Proving the ground-state spin of a seven-site cluster with 10 bonds as the repulsion varies

The seven sites have one orbital each, and the 10 bonds are 1–2–…–7, 1–6, 1–7, 4–7 and 5–7. The Hamiltonian is H = −t Σ hᵢⱼ + U Σ nᵢ↑nᵢ↓, where hᵢⱼ = Σσ (c†ᵢσ cⱼσ + h.c.) hops along a bond. Here t = −1, so energies are in units of |t|.

E(S) is the finite model's lowest energy with four electrons and total spin S. Which spin is lowest at each point of 3 ≤ U ≤ 16?

Lower bounds are rounded down, intervals where the spin is proved are rounded inwards, and those that contain a crossing outwards. Percentages come from the printed intervals.

The one-electron levels are −2, −1.636, −1, −0.652, 1, 1.222 and 3.066, so four free electrons close a shell below a gap of 0.636. Values on a grid prove nothing in between, but each E is a minimum of functions linear in U, and so is concave. It therefore lies above the chord through any two lower bounds, between their points, and below the straight line ⟨H(U)⟩ of any one trial state, whose slope is that state's number of doubly occupied sites. The lower bounds below come from verified Cholesky factorizations (the numbers of multiplets are 196 for S = 0, 210 for S = 1 and 35 for S = 2; 0.1 s in all), and the lines from the lowest state at each point, rounded upwards.

U | E(0) ≥ | line above E(0) | E(1) ≥ | line above E(1) | E(2) ≥ | line above E(2)
3 | −5.9536 | −6.7362 + 0.2609U | −5.8077 | −6.2981 + 0.1636U | −5.2887 | −5.2886
5 | −5.5682 | −6.2666 + 0.1398U | −5.5635 | −6.0127 + 0.0899U | −5.2887 | −5.2886
6 | −5.4464 | −6.082 + 0.106U | −5.4847 | −5.8991 + 0.0691U | −5.2887 | −5.2886
8 | −5.2975 | −5.7051 + 0.051U | −5.3746 | −5.7242 + 0.0438U | −5.2887 | −5.2886
11 | −5.1793 | −5.5139 + 0.0305U | −5.2749 | −5.5515 + 0.0252U | −5.2887 | −5.2886
16 | −5.0696 | −5.322 + 0.0158U | −5.1951 | −5.3325 + 0.0086U | −5.2887 | −5.2886

The lines above E(1) from U = 6 and 8 meet at U ≈ 6.913, at a height of −5.4214. The nearest rival chord, under E(0), is at −5.3784 there and clears both ends too, so S = 1 on that whole interval. Between U = 5 and 6, the chord under E(1) minus the line −6.2666 + 0.1398U above E(0) goes from 0.0041 to −0.0569, which gives S = 0 from 5 up to 5.06. Between U = 8 and 11, the chord under E(2) minus the line −5.7242 + 0.0438U above E(1) goes from 0.0851 to −0.0463, which gives S = 1 from 8 up to 9.942. Between U = 11 and 8, the chord under E(1) minus the line −5.2886 above E(2) goes from 0.0137 to −0.0860, which gives S = 2 from 11 down to 10.59. The points were chosen one at a time, each near the middle of a long stretch that was still open. Using every interval's chords and the lines from its two ends, they decide this much:

point added | proved | share of the range left open
3 and 16 | S = 0 on (3, 3.68); S = 2 on (14.02, 16) | 80%
8 | S = 0 on (3, 3.83); S = 1 on (7.13, 9.94); S = 2 on (11.84, 16) | 40%
6 | S = 0 on (3, 3.95); S = 1 on (5.62, 9.94); S = 2 on (11.84, 16) | 27%
11 | S = 0 on (3, 3.95); S = 1 on (5.62, 10.42); S = 2 on (10.59, 16) | 14%
5 | S = 0 on (3, 5.06); S = 1 on (5.16, 10.42); S = 2 on (10.59, 16) | 2.1%

The singlet and the triplet cross somewhere in 5.06 ≤ U ≤ 5.16. At U = 5 their lines' slopes are 0.1398 and 0.0899, so raising U favours the triplet. The triplet and the quintet cross somewhere in 10.42 ≤ U ≤ 10.59. At U = 11 their lines' slopes are 0.0252 and 0, so raising U favours the quintet.